A waveguide of width 3 with two bulges

x | 0 | 6 | 12 | 14 | 20 | 22 | 24 | 28
ceiling | 3 | 4 | 6 | 6 | 3 | 6 | 4 | 3
floor | 0 | 0 | 0 | 0 | 0 | 0 | 0 | 0

Two hard walls run straight between these heights, and level beyond them. Bound the eigenvalues λₙ of −∇² below the continuum.

Bounds are rounded outwards (lower ones down, upper ones up), and all levels with the potential V are rounded down. Gaps and percentages come from the printed numbers.

The continuum's edge is π²/9 = 1.096623. A cross-section of width w costs at least V = π²/w², so the lowest level of −f″ + Vf is a lower bound. Trial states f(x) times the local transverse ground state instead see W = V + (π²(a² + ab + b²)/3 + (a − b)²/4)/w², where a and b are the floor's and ceiling's slopes. So every level of −f″ + Wf is an upper bound (Born–Huang).

x | w | a, b | Ww²
0 to 6 | 3 to 4 | 0, 1/6 | 109π²/108 + 1/144 = 9.968
6 to 12 | 4 to 6 | 0, 1/3 | 28π²/27 + 1/36 = 10.26
12 to 14 | 6 | 0, 0 | π² = 9.870
14 to 20 | 6 to 3 | 0, −1/2 | 13π²/12 + 1/16 = 10.75
20 to 22 | 3 to 6 | 0, 3/2 | 7π²/4 + 9/16 = 17.83
22 to 24 | 6 to 4 | 0, −1 | 4π²/3 + 1/4 = 13.41
24 to 28 | 4 to 3 | 0, −1/4 | 49π²/48 + 1/64 = 10.09

At the energy edge − κ², the solution that decays on the left starts with f′/f = κ. By Sturm, a level lies lower exactly if f has a node or ends with f′/f < −κ. In unit steps, integrate with each step's least V at κ = 0.87, and with its largest W at κ = 0.83. The integration carries unrounded values.

to x | w there | least V | f′/f | largest W | f′/f
1 | 19/6 | 0.984 | 0.816 | 1.108 | 0.835
2 | 10/3 | 0.888 | 0.757 | 0.994 | 0.780
3 | 7/2 | 0.806 | 0.701 | 0.897 | 0.719
4 | 11/3 | 0.734 | 0.648 | 0.814 | 0.659
5 | 23/6 | 0.672 | 0.598 | 0.741 | 0.602
6 | 4 | 0.617 | 0.550 | 0.678 | 0.548
7 | 13/3 | 0.526 | 0.478 | 0.641 | 0.507
8 | 14/3 | 0.453 | 0.402 | 0.547 | 0.431
9 | 5 | 0.395 | 0.327 | 0.471 | 0.347
10 | 16/3 | 0.347 | 0.252 | 0.411 | 0.260
11 | 17/3 | 0.307 | 0.175 | 0.361 | 0.168
12 | 6 | 0.274 | 0.091 | 0.320 | 0.066
13 | 6 | 0.274 | 0.022 | 0.274 | −0.069
14 | 6 | 0.274 | −0.044 | 0.274 | −0.226
15 | 11/2 | 0.274 | −0.116 | 0.356 | −0.362
16 | 5 | 0.326 | −0.147 | 0.430 | −0.531
17 | 9/2 | 0.395 | −0.108 | 0.531 | −0.840
18 | 4 | 0.487 | 0.036 | 0.672 | −2.633
19 | 7/2 | 0.617 | 0.281 | 0.878 | node
20 | 3 | 0.806 | 0.551 | 1.195 | –
21 | 9/2 | 0.487 | 0.454 | 1.982 | –
22 | 6 | 0.274 | 0.264 | 0.881 | –
23 | 5 | 0.274 | 0.155 | 0.536 | –
24 | 4 | 0.395 | 0.182 | 0.838 | –
25 | 15/4 | 0.617 | 0.373 | 0.718 | –
26 | 7/2 | 0.702 | 0.523 | 0.824 | –
27 | 13/4 | 0.806 | 0.638 | 0.955 | –
28 | 3 | 0.934 | 0.741 | 1.121 | –

The first ends above −0.87 with no node, so no level is below 0.3397. The second has a node, so λ₁ ≤ 0.4078. These and finer steps give these levels, where with V only the first is a bound:

step | levels with V | with W
1 | 0.3553, 0.4967, 0.5481, 0.7164, 0.8610, 0.9538, 1.0659 | 0.4048, 0.6263, 0.8168, 0.8964, 0.9899
1/4 | 0.3671, 0.5459, 0.5838, 0.7444, 0.9016, 0.9961, 1.08907 | 0.3895, 0.5980, 0.7763, 0.8033, 0.9556, 1.09219
1/32 | 0.3709, 0.5577, 0.6002, 0.7530, 0.9131, 1.0102, 1.09418 | 0.3855, 0.5902, 0.7568, 0.7867, 0.9456, 1.0802

Cutting off a lead 1.5 widths down with a Robin wall of coefficient κ leaves a tail that costs at least its threshold minus κ². So λₙ is at least the smaller of that and the cut region's n-th level, which finite elements bound by Lehmann–Goerisch. The same functions, with tails that decay at the rate κ, give upper bounds. Binding is the edge minus the upper bound.

n | κ | lower | upper | binding/edge | gap/binding
1 | 0.845 | 0.382351 | 0.382352 | 65.1% | 0.00014%
2 | 0.7161 | 0.583582 | 0.583583 | 46.8% | 0.00019%
3 | 0.6447 | 0.680791 | 0.680797 | 37.9% | 0.0014%
4 | 0.5725 | 0.768793 | 0.768795 | 29.9% | 0.00061%
5 | 0.411 | 0.927617 | 0.927620 | 15.4% | 0.0018%
6 | 0.2293 | 1.04402 | 1.04403 | 4.80% | 0.019%
7 | 0.006789 | 1.096575 | 1.096577 | 0.0042% | 4.3%

Neumann cuts at x = 0 and 28 leave level 8 at or above 1.261, so exactly seven levels lie below the edge. Of the binding energies of the first six, in steps of 1/32, V gives 102%, 105%, 119%, 105%, 109% and 164%, and W gives 100%, 99%, 82%, 95%, 89% and 31%.